Replacing the long-range repulsion in a 12-dot piece of the triangular lattice by a short-range lower bound

The dots, with one orbital each, lie on a triangular grid:

   1       2   3
 4   5   6   7
       8       9
        10  11  12

The 17 nearest-neighbour bonds are 2–3, 4–5–6–7, 10–11–12, 1–4, 1–5, 2–6, 2–7, 3–7, 5–8, 6–8, 7–9, 8–10, 9–11 and 9–12. The Hamiltonian is H = −t Σ hᵢⱼ + U Σ nᵢ↑nᵢ↓ + Σ Vᵢⱼnᵢnⱼ, where hᵢⱼ = Σσ (c†ᵢσ cⱼσ + h.c.) hops along a bond. Here t = 1 and U = 20, so energies are in units of t. The last sum has each pair of dots once. At r spacings apart, Vᵢⱼ is 4/r rounded to 0.01.

E₀ is the lowest energy of this finite extended Hubbard model with four electrons. How much of the repulsion can a short-range model keep, while staying below it as an operator?

Bounds are rounded outwards (lower ones down, upper ones up), and the uniform repulsion W is rounded down. Errors come from the printed numbers.

Up to one-body terms the repulsion is ½Σᵢⱼ Vᵢⱼnᵢnⱼ, with Vᵢᵢ = U. Some of its rows are:
dot 1: 20.00, 2.00, 1.33, 4.00, 4.00, 2.31, 1.51, 2.00, 1.15, 1.33, 1.11, 0.92
dot 2: 2.00, 20.00, 4.00, 1.51, 2.31, 4.00, 4.00, 2.00, 2.00, 1.51, 1.51, 1.33
dot 3: 1.33, 4.00, 20.00, 1.11, 1.51, 2.31, 4.00, 1.51, 2.31, 1.33, 1.51, 1.51
dot 4: 4.00, 1.51, 1.11, 20.00, 4.00, 2.00, 1.33, 2.31, 1.11, 1.51, 1.15, 0.92
dot 5: 4.00, 2.31, 1.51, 4.00, 20.00, 4.00, 2.00, 4.00, 1.51, 2.00, 1.51, 1.15
dot 6: 2.31, 4.00, 2.31, 2.00, 4.00, 20.00, 4.00, 4.00, 2.31, 2.31, 2.00, 1.51

Put xᵢ = nᵢ − ρᵢ, with ρ = (0.41, 0.31, 0.46, 0.46, 0.23, 0.17, 0.21, 0.37, 0.21, 0.35, 0.26, 0.56) rounded from the density of H's numerical ground state, so that Σxᵢ = 0; all eigenvalues below are on such neutral vectors. If V − W is positive semidefinite on them, dropping ½x·(V − W)x can only lower the energy. This is Onsager's argument, and it leaves the repulsion W and a one-body potential. The simpler model's ground state, tried in the full H, also gives an upper bound. A uniform on-site W can be as large as V's least eigenvalue, 14.494, whose charge pattern is (0.0004, 0.16, −0.24, −0.08, 0.17, −0.54, 0.52, 0.28, −0.35, −0.23, 0.24, 0.07). With W = 14.49, the dropped term's mean in H's numerical ground state is spread over V's eigenvectors as follows.

eigenvalue v | ⟨x²⟩ along it | ½(v − 14.49)⟨x²⟩
14.494 | 0.2472 | 0.0005
14.727 | 0.3207 | 0.038
15.036 | 0.2644 | 0.072
15.392 | 0.3050 | 0.138
15.863 | 0.4002 | 0.275
16.345 | 0.3309 | 0.307
16.617 | 0.2558 | 0.272
17.746 | 0.1996 | 0.325
20.128 | 0.0955 | 0.269
22.979 | 0.0539 | 0.229
25.287 | 0.0445 | 0.240

A small semidefinite program then chooses, for each of three ranges, a W that is positive semidefinite on neutral vectors and makes that mean nearly least, and V − W ⪰ 0 is checked exactly after rounding. The longest-ranged W is not shown. The table has each entry where some W isn't 0.

dot or pair | V | W on-site | W up to one bond
1 | 20.00 | 15.69 | 17.95
2 | 20.00 | 15.35 | 17.35
3 | 20.00 | 15.62 | 17.76
4 | 20.00 | 16.07 | 18.00
5 | 20.00 | 14.46 | 16.92
6 | 20.00 | 13.53 | 16.36
7 | 20.00 | 13.95 | 17.35
8 | 20.00 | 14.58 | 16.19
9 | 20.00 | 14.87 | 16.37
10 | 20.00 | 14.76 | 17.70
11 | 20.00 | 14.50 | 16.36
12 | 20.00 | 15.88 | 16.89
1–4 | 4.00 | 0 | 2.21
1–5 | 4.00 | 0 | 1.66
2–3 | 4.00 | 0 | 1.88
2–6 | 4.00 | 0 | 1.11
2–7 | 4.00 | 0 | 1.68
3–7 | 4.00 | 0 | 1.79
4–5 | 4.00 | 0 | 1.76
5–6 | 4.00 | 0 | 1.02
5–8 | 4.00 | 0 | 1.05
6–7 | 4.00 | 0 | 1.22
6–8 | 4.00 | 0 | 0.89
7–9 | 4.00 | 0 | 1.25
8–10 | 4.00 | 0 | 1.30
9–11 | 4.00 | 0 | 0.77
9–12 | 4.00 | 0 | 0.89
10–11 | 4.00 | 0 | 1.49
11–12 | 4.00 | 0 | 0.84

Each interacting model's energy is certified by Cholesky factorization in every spin sector, in about 2.2 s. The best determinant found, with Sᶻ = 2, gives 2.650, which is 0.253 above the last row's upper bound. Errors are measured from that bound, as shares of this correlation energy.

W | largest eigenvalue of V − W | dropped term's mean in H's state | Σ⟨nᵢ↑nᵢ↓⟩ in the simpler model | E₀ ≥ | E₀ ≤ | lower bound's error
none (Hartree) | 25.29 | 20.406 | 0.62 | −24.466 | 16.364 | 10618%
uniform on-site | 10.80 | 2.166 | 0.02 | −0.049 | 2.778 | 967%
on-site | 10.16 | 1.462 | 0.02 | 0.622 | 2.808 | 702%
up to one bond | 5.55 | 0.468 | 0.01 | 1.896 | 2.437 | 198%
up to two bonds | 2.68 | 0.233 | 0.01 | 2.153 | 2.409 | 96%
all of V | 0.00 | 0.000 | 0.01 | 2.396 | 2.397 | –

Cutting V off in the fluctuations x, while keeping the one-body potential, isn't safe. Taking U alone or U and the bonds' Vᵢⱼ as W leaves least eigenvalues of −5.51 and −6.10 in V − W, and gives energies of about 6.797 and 2.409, both above E₀.